How low can the energy of C₁₀₀H₂₀₂ go?

802 nonrelativistic electrons move in the continuum among 302 fixed point nuclei: 100 of charge 6 and 202 of charge 1. All Coulomb terms are included. E is the infimum of the ground-state energy, in hartrees, over all positions of the nuclei at which balls around them don't overlap, of radius 1 bohr for C and 0.6 bohr for H. Bound it by hand.

Final and intermediate bounds are rounded outwards (lower ones down, upper ones up), with the constant K rounded down. Gaps come from the printed bounds.

1. The united atom. Drop every repulsion, and give a nucleus of charge Z the share Z/802 of the kinetic energy. The Hamiltonian becomes an average of bare atoms of charge 802, whose shells fill as 2, 8, 18, 32, 50, 72, 98, 128, 162, 200, 32:
E ≥ −321602·(2 + 8/4 + 18/9 + 32/16 + 50/25 + 72/36 + 98/49 + 128/64 + 162/81 + 200/100 + 32/121) ≥ −6517100.

2. The nearest nucleus. The potential is linear in each nuclear charge, so at worst each is 0 or 6. By Baxter's inequality the whole potential energy is at least −Σ 13/dᵢ, where dᵢ is electron i's distance from the nearest nucleus. The kinetic energy at density ρ is at least K∫ρ^(5/3) (Lieb–Thirring), with K = 2.23 (Frank, Hundertmark, Jex and Nam), and Kρ^(5/3) − Wρ ≥ −cW₊^(5/2) with c = 0.4(0.6/K)^(3/2). Here c ≤ 0.0559. For W = 13/d − 13/0.3, ∫W₊^(5/2) ≤ 302·(5π²/4)·13^(5/2)·√0.3 ≤ 1244000, so
E ≥ −0.0559·1244000 − 802·13/0.3 ≥ −104300.

3. Neutral balls. By Lieb and Oxford, Σ 1/rᵢⱼ averages at least the Hartree energy D less 1.68∫ρ^(4/3). Since 1.68ρ^(4/3) ≤ 0.36ρ^(5/3) + 0.84²ρ/0.36, that costs 0.84²·802/0.36 ≤ 1572 and leaves K = 1.87, with c ≤ 0.0727. Replace D by its tangent at a set of spherical clouds, each of which screens one nucleus to W = Z(1 − r/R)²/r within a radius R that fits in its ball. By Newton's theorem the clouds' mutual energy cancels the nuclear repulsion. Each cloud's own energy is 2Z²/(3R), and ∫W^(5/2) = (2048π/693)Z^(5/2)√R.
C, with R = 0.87: 2·6²/(3·0.87) + 0.0727·(2048π/693)·6^(5/2)·√0.87 ≤ 83.11
H, with R = 0.6: 2·1²/(3·0.6) + 0.0727·(2048π/693)·1^(5/2)·√0.6 ≤ 1.634
So E ≥ −100·83.11 − 202·1.634 − 1572 ≥ −10220.

4. Separate atoms as the trial state. For this bound, take the filling 1s² 2p⁴, which needn't be the atom's own. Average over determinants and drop exchange. By Newton's theorem each pair repels by at most ⟨1/r⟩ of its later member, so each subshell sees a point charge Z* and can be hydrogenic. Within a nodeless one there is a further factor 1 − C(4n, 2n)/16ⁿ, at most 5/8 for 1s and 0.73 for 2p.
C 1s²: Z* = 6 − 5/16 = 5.6875, energy −2·5.6875²/2 ≤ −32.34
C 2p⁴: Z* = 6 − 2 − 1.5·0.73 = 2.905, energy −4·2.905²/8 ≤ −4.21
A hydrogen atom has −1/2.
Adding the atoms, E ≤ −100·36.55 − 202·1/2 ≤ −3750.

Result: −10220 ≤ E ≤ −3750. Relative to the trial state's total binding, 3750, the gaps are 173689% (united atom), 2681% (Baxter and Lieb–Thirring) and 173% (neutral balls).